Temple and Schur bounds for Ni₄Cu as a centred tetrahedron

Sites 1, 2, 3, 4 are Ni²⁺ (s = 1); site 5 is Cu²⁺ (s = 1/2). H = Σ J Sᵢ·Sⱼ over 10 bonds (model values, cm⁻¹):
J = 70 on 2–5
J = 60 on 1–5, 3–5, 4–5
J = 16 on 1–3
J = 12 on 1–4, 2–3, 2–4, 3–4
J = 8 on 1–2
Bound E(S), the lowest energy of total spin S, and find the ground state's spin.

Bounds are rounded outwards (lower ones down, upper ones up), and the squared elements w and the terms of Schur's sum are rounded up. Errors and differences come from the printed numbers.

With S(…) summing spins, H is H₀ = 16 S₁·S₃ + 12 S(1,3)·S₄ + 12 S(1,3,4)·S₂ + 60 S(1,2,3,4)·S₅ plus V = −4 S₁·S₂ + 10 S₂·S₅. If S(1,3), S(1,3,4) and S(1,2,3,4) have spins a, b and c, H₀ has Kambe's levels ε = 2 a(a+1) − 24 c(c+1) + 30 S(S+1) − 78.5. Piece by piece,
  −4 S₁·S₂ ≥ −4×1×1 = −4
  10 S₂·S₅ ≥ −10×(1/2)×(1 + 1) = −10
So V ≥ −4 − 10 = −14.

By Weyl, a sector's nth level is at least its nth ε − 14; ρ is this bound for n = 2. Its first Kambe state has ⟨H⟩ = η ≥ E, where each bond of V adds J × projection factors × the dot product of the groups it joins. V's squared elements w to other states follow from 6j symbols, and only nonzero ones are listed. Temple gives E ≥ η − Σw/(ρ − η) if η < ρ. The Schur complement gives E ≥ L if L < ρ and Σ w/(ε − 14 − L) ≤ η − L.

S = 3/2, 12 multiplets: (a, b, c) = (0, 1, 2) at ε = −110, (1, 1, 2) at −106, (1, 2, 2) at −106, (2, 1, 2) at −98, …
  η = −110 + 0 + 10×(1/2)×(−3/2) = −117.5, and ρ = −120.
  To (1, 1, 2) at −106: w = 4²×1/3 < 5.334
  To (1, 2, 2) at −106: w = 4²×1 = 16
  To (0, 1, 1) at −14: w = 10²×5/16 = 31.25
  Temple fails, as η ≥ ρ.
  Schur: L = −123.66 works, as 5.334/3.66 + 16/3.66 + 31.25/95.66 ≤ 1.458 + 4.372 + 0.327 = 6.157 ≤ 6.16.

S = 1/2, 9 multiplets: (a, b, c) = (0, 1, 1) at ε = −104, (1, 0, 1) at −100, (1, 1, 1) at −100, (1, 2, 1) at −100, …
  η = −104 + 0 + 10×(1/2)×(−1) = −109, and ρ = −114.
  To (1, 0, 1) at −100: w = 4²×4/9 < 7.112
  To (1, 1, 1) at −100: w = 4²×1/3 < 5.334
  To (1, 2, 1) at −100: w = 4²×5/9 < 8.889
  To (0, 1, 0) at −56: w = 10²×1/2 = 50
  Temple fails, as η ≥ ρ.
  Schur: L = −117.06 works, as 7.112/3.06 + 5.334/3.06 + 8.889/3.06 + 50/47.06 ≤ 2.325 + 1.744 + 2.905 + 1.063 = 8.037 ≤ 8.06.

S = 5/2, 9 multiplets: (a, b, c) = (1, 2, 3) at ε = −100, (2, 2, 3) at −92, (2, 3, 3) at −92, (0, 1, 2) at 40, …
  η = −100 − 4×(1/4)×2 + 10×(1/3)×(−2) = −326/3, between −108.667 and −108.666, and ρ = −106.
  To (2, 2, 3) at −92: w = 4²×1/12 < 1.334
  To (2, 3, 3) at −92: w = 4²×2/3 < 10.67
  To (1, 2, 2) at 44: w = 10²×7/18 < 38.89
  Temple: E ≥ −108.667 − 50.894/2.666 ≥ −127.76, worse than Weyl's −114.
  Schur: L = −111.24 works, as 1.334/5.24 + 10.67/5.24 + 38.89/141.24 ≤ 0.255 + 2.037 + 0.276 = 2.568 ≤ 2.573.

Diagonalization certifies −119.82846 ≤ E(3/2) ≤ −119.82845. Errors from that upper end, relative to η − E ≈ −117.5 + 119.82845 = 2.32845, with Schur and Ritz keeping the lowest Kambe states exactly:
  Weyl: ≥ −124 (179%)
  1 state: ≥ −123.66 (165%), ≤ −117.5 (100%)
  3 states: ≥ −120.02 (8.2%), ≤ −119.47 (15%)
  6 states: ≥ −119.881 (2.3%), ≤ −119.52 (13%)
  10 states: ≥ −119.82860 (<0.01%), ≤ −119.82763 (0.035%)
Second-order perturbation theory, −117.5 − 5.334/4 − 16/4 − 31.25/96 ≈ −123.16, is too low by 143% of η − E.

For other spins Weyl gives E(7/2) ≥ −88 from (2, 3, 4), E(9/2) ≥ 182 from (2, 3, 4). So S = 3/2 is lowest, by between −117.06 + 119.82845 = 2.76845 and −109 + 119.82846 = 10.82846 cm⁻¹.